Bounds on ground-state correlations in the ionic Hubbard model on the distorted diamond chain at n = 1

Spin-½ electrons move on an infinite one-dimensional lattice with sites A, B and C in each cell. Each cell's bonds, with the far end's cell offset in brackets, are of two types:
  α (strong sides): A–B, C–A(1), with t = 1
  β (weak sides): A–C, B–A(1), with t = 0.3
Coordination numbers are 4 for A, and 2 for B and C.

  H = −Σ_bonds t T_ij + Σ_sites [(U/2) q_i² + ε q_i],

with T_ij = Σ_σ (c†_iσ c_jσ + h.c.) and q_i = n_i − 1. Here U = 4; ε = −1 on A; ε = 1 on B and C. There is n = 1 electron per site, and e is the ground-state energy per site. What can be proved about ⟨q(B0)²⟩ and ⟨q(A0)⟩ and about other local means, in any ground state averaged over the translations and point symmetries of H? Sites are named by position, so B1 is site B of cell 1.

Bounds and proved ranges are rounded outwards (lower ends down, upper ends up). Percentages and ratios come from the printed numbers.

Averaging also over spin rotations changes none of the means bounded here. The state's expectation values (moments) have the given density, and obey four more kinds of constraint. Minimizing and maximizing a mean over all symmetric moments that do so is a semidefinite program, whose dual certifies the range.

Positivity: ⟨O†O⟩ ≥ 0 for every O on one bond, and for all linear combinations of the following. Operators are taken from windows: those of radius 0 to 5, counted in bonds, around the site B0 hold 1, 3, 8, 10, 14 and 16 sites. The largest supplies c_i; b_i. That of radius 1 supplies S_i; {n_i, n_i²}; c_i c_i; c†_i c_j; c_i c_j; q_i c_j; S_i c_j; c†_i c_j c_j; S_i S_j; c†_i c_j c_k; S_i c_l. Here a pair i, j is a bond; a triple i, j, k is any three connected sites; l is two bonds from i; b_iσ = (2n_i,−σ − 1)c_iσ; S is the spin. Adjoints and all spin components are included. Positivity is also imposed for all O on the sites C0 A1 B1, A0 B0 C0, A0 B0 A1, B0 A1 B1 and B0 A1 C1. These involve 846 moments and give e ≥ −0.4993.

Energy: a ground state lies below every trial state. Uncorrelated sites, filled at random so as to minimize just the on-site terms, have energy 0. A Hartree–Fock state (local spins up to 0.41, a net spin of 0.17 per site) gives e ≤ −0.3988. Matrix-product states of bond dimension 16 and 40 give e ≤ −0.4807 and −0.4808, the last with Sᶻ = 1/2 per cell. So the moments' energy is held below −0.4808.

Stationarity: ⟨[H, O]⟩ = 0 for every number-conserving O. A search among O of low degree gave 50 independent equations with no new moments, raising the bound to −0.4980. Of six simple examples, the three most violated without stationarity follow. We write P_ij = c†_i↑ c†_i↓ c_j↓ c_j↑ + h.c., X_ij = Σ_σ (c†_iσ c_jσ + h.c.)(n_i,−σ − ½), Y_ij = Σ_σ (c†_iσ c_jσ + h.c.)(n_i,−σ − n_j,−σ)², S_ij = ½ c†_i σ c_j + h.c. (σ being the Pauli matrices) and R_kij = c†_k↑ c†_k↓ (c_i↓ c_j↑ + c_j↓ c_i↑) + h.c.
O = Σ_σ (n_i,−σ − ½) c†_iσ c_jσ − h.c., with i = B1, j = A1, gives after merging equivalent terms
  −1 + 2⟨q(B1)²⟩ − ⟨q(A1) q(B1)⟩ + 4⟨S(A1)·S(B1)⟩ + 2⟨P(A1,B1)⟩ + 2⟨X(B1,A1)⟩ + 2⟨Y(A1,B1)⟩ + 0.3⟨X(B1,C1)⟩ + 0.3⟨X(B1,B0)⟩ + ⟨X(C0,B1)⟩ − 0.15⟨q(B1) T(A1,A2)⟩ + 0.6⟨S(B1)·S(A1,A2)⟩ + 0.3⟨R(B1,A1,A2)⟩ = 0.
From the best trial state's unrounded means these terms are about −1.000, 0.306, 0.130, −1.407, 0.197, −0.334, 1.967, 0.013, −0.0002, 0.127, 0.005, −0.014 and 0.010, which cancel to three decimals. Without stationarity, the moments found at the lowest and highest ⟨q(B0)²⟩ make it −0.58 and 0.49.
O = Σ_σ (n_i,−σ − ½) c†_iσ c_jσ − h.c., with i = A1, j = B1, gives after merging equivalent terms
  −1 + 2⟨q(A1)²⟩ − ⟨q(A1) q(B1)⟩ + 4⟨S(A1)·S(B1)⟩ + 2⟨P(A1,B1)⟩ − 2⟨X(A1,B1)⟩ + 2⟨Y(A1,B1)⟩ + 0.3⟨X(A1,A2)⟩ − 0.15⟨q(A1) T(B1,C1)⟩ + 0.6⟨S(A1)·S(B1,C1)⟩ + 0.3⟨R(A1,B1,C1)⟩ − 0.15⟨q(A1) T(B0,B1)⟩ + 0.6⟨S(A1)·S(B0,B1)⟩ + 0.3⟨R(A1,B0,B1)⟩ − 0.5⟨q(A1) T(C0,B1)⟩ + 2⟨S(A1)·S(C0,B1)⟩ + ⟨R(A1,C0,B1)⟩ = 0.
Without stationarity, the moments found at the lowest and highest ⟨q(B0)²⟩ make it −0.56 and 0.34.
O = Σ_σ c†_iσ c_jσ − h.c., with i = B1, j = A1, gives after merging equivalent terms
  −2⟨q(A1)⟩ + 2⟨q(B1)⟩ + 2⟨T(A1,B1)⟩ − 4⟨X(A1,B1)⟩ + 4⟨X(B1,A1)⟩ + 0.3⟨T(B1,C1)⟩ − 0.3⟨T(A1,A2)⟩ + 0.3⟨T(B0,B1)⟩ + ⟨T(C0,B1)⟩ = 0.
From the best trial state's unrounded means these terms are about −0.35, −0.18, 2.16, −0.79, −0.67, −0.01, 0.005, 0.002 and −0.17, which cancel to two decimals. Without stationarity, the moments found at the lowest and highest ⟨q(B0)²⟩ make it 0.35 and −0.28.

Stability: the state is a ground state of H − μN for some chemical potential μ, so ⟨O†[H − μN, O]⟩ ≥ 0. This is imposed for linear combinations of one-site operators from the window of radius 1. Since μ is unknown, they have to conserve N. For Hermitian O it is the sum rule ⟨[O, [H, O]]⟩ ≥ 0:
  O = q(B0) gives ⟨T(A0,B0)⟩ + 0.3⟨T(B0,A1)⟩ ≥ 0.

The table has the proved ranges as constraints are added, and then as some are weakened again.
constraints | ⟨q(B0)²⟩ | ⟨q(A0)⟩ | seconds
single bonds and energy | 0.0237 to 0.6346 | −0.3242 to 0.6975 | 0.1
positivity and energy | 0.1005 to 0.2073 | 0.0666 to 0.2814 | 3
+ stationarity | 0.1399 to 0.1742 | 0.1551 to 0.2016 | 3
+ stability | 0.1399 to 0.1742 | 0.1551 to 0.2016 | 3
all four, with the mean-field ceiling −0.3988 | 0.1107 to 0.2424 | 0.1086 to 0.2803 | 3
no energy ceiling | 0.0000 to 1.0000 | −0.6382 to 0.7491 | 2
no energy ceiling and no stability | 0.0000 to 1.0000 | −0.9329 to 0.7944 | 2
For ⟨q(B0)²⟩, stationarity narrows the range by 68%. With no ceiling it is 29 times as wide. For ⟨q(A0)⟩, stationarity narrows the range by 78%. With no ceiling it is 30 times as wide, and there stability cuts 20% of the range.

With all constraints, the proved ranges are these, beside uncertified values.
mean | bonds apart | proved range | best trial state | mean field
⟨q(A0)⟩ | 0 | 0.1551 to 0.2016 | 0.1754 | 0.1816
⟨q(B0)⟩ | 0 | −0.101 to −0.077 | −0.088 | −0.091
⟨q(B0)²⟩ | 0 | 0.1399 to 0.1742 | 0.1530 | 0.1620
⟨q(A0)²⟩ | 0 | 0.244 to 0.311 | 0.272 | 0.302
⟨T(B0,A1)⟩ | 1 | 0.085 to 0.362 | 0.148 | 0.213
⟨T(A0,B0)⟩ | 1 | 0.998 to 1.099 | 1.079 | 0.979
⟨T(A0,A1)⟩ | 2 | −0.211 to 0.151 | −0.015 | 0.019
⟨S(B0)·S(A1)⟩ | 1 | −0.252 to 0.123 | −0.050 | −0.140
⟨S(A0)·S(B0)⟩ | 1 | −0.366 to −0.303 | −0.352 | −0.224
⟨S(A0)·S(A1)⟩ | 2 | −0.164 to 0.123 | 0.022 | 0.107
⟨q(B0) q(A1)⟩ | 1 | −0.064 to 0.017 | −0.019 | −0.022
⟨q(A0) q(B0)⟩ | 1 | −0.145 to −0.115 | −0.130 | −0.143
⟨q(A0) q(A1)⟩ | 2 | −0.077 to 0.180 | 0.030 | 0.032
⟨P(B0,A1)⟩ | 1 | −0.017 to 0.030 | 0.003 | 0.006
⟨P(A0,B0)⟩ | 1 | 0.088 to 0.106 | 0.099 | 0.113

The sign of the spin correlation is antiferromagnetic for ⟨S(A0)·S(B0)⟩, and left open for ⟨S(B0)·S(A1)⟩ and ⟨S(A0)·S(A1)⟩. The ranges prove, for instance, ⟨q(A0)⟩ > ⟨q(B0)⟩, ⟨q(A0)²⟩ > ⟨q(B0)²⟩, ⟨T(A0,B0)⟩ > ⟨T(B0,A1)⟩ and ⟨S(B0)·S(A1)⟩ > ⟨S(A0)·S(B0)⟩. They exclude the mean-field value of ⟨T(A0,B0)⟩, ⟨S(A0)·S(B0)⟩ and ⟨P(A0,B0)⟩. The energy itself is known to 3.6% of the 0.4808 gained over the uncorrelated sites: −0.4980 ≤ e ≤ −0.4808.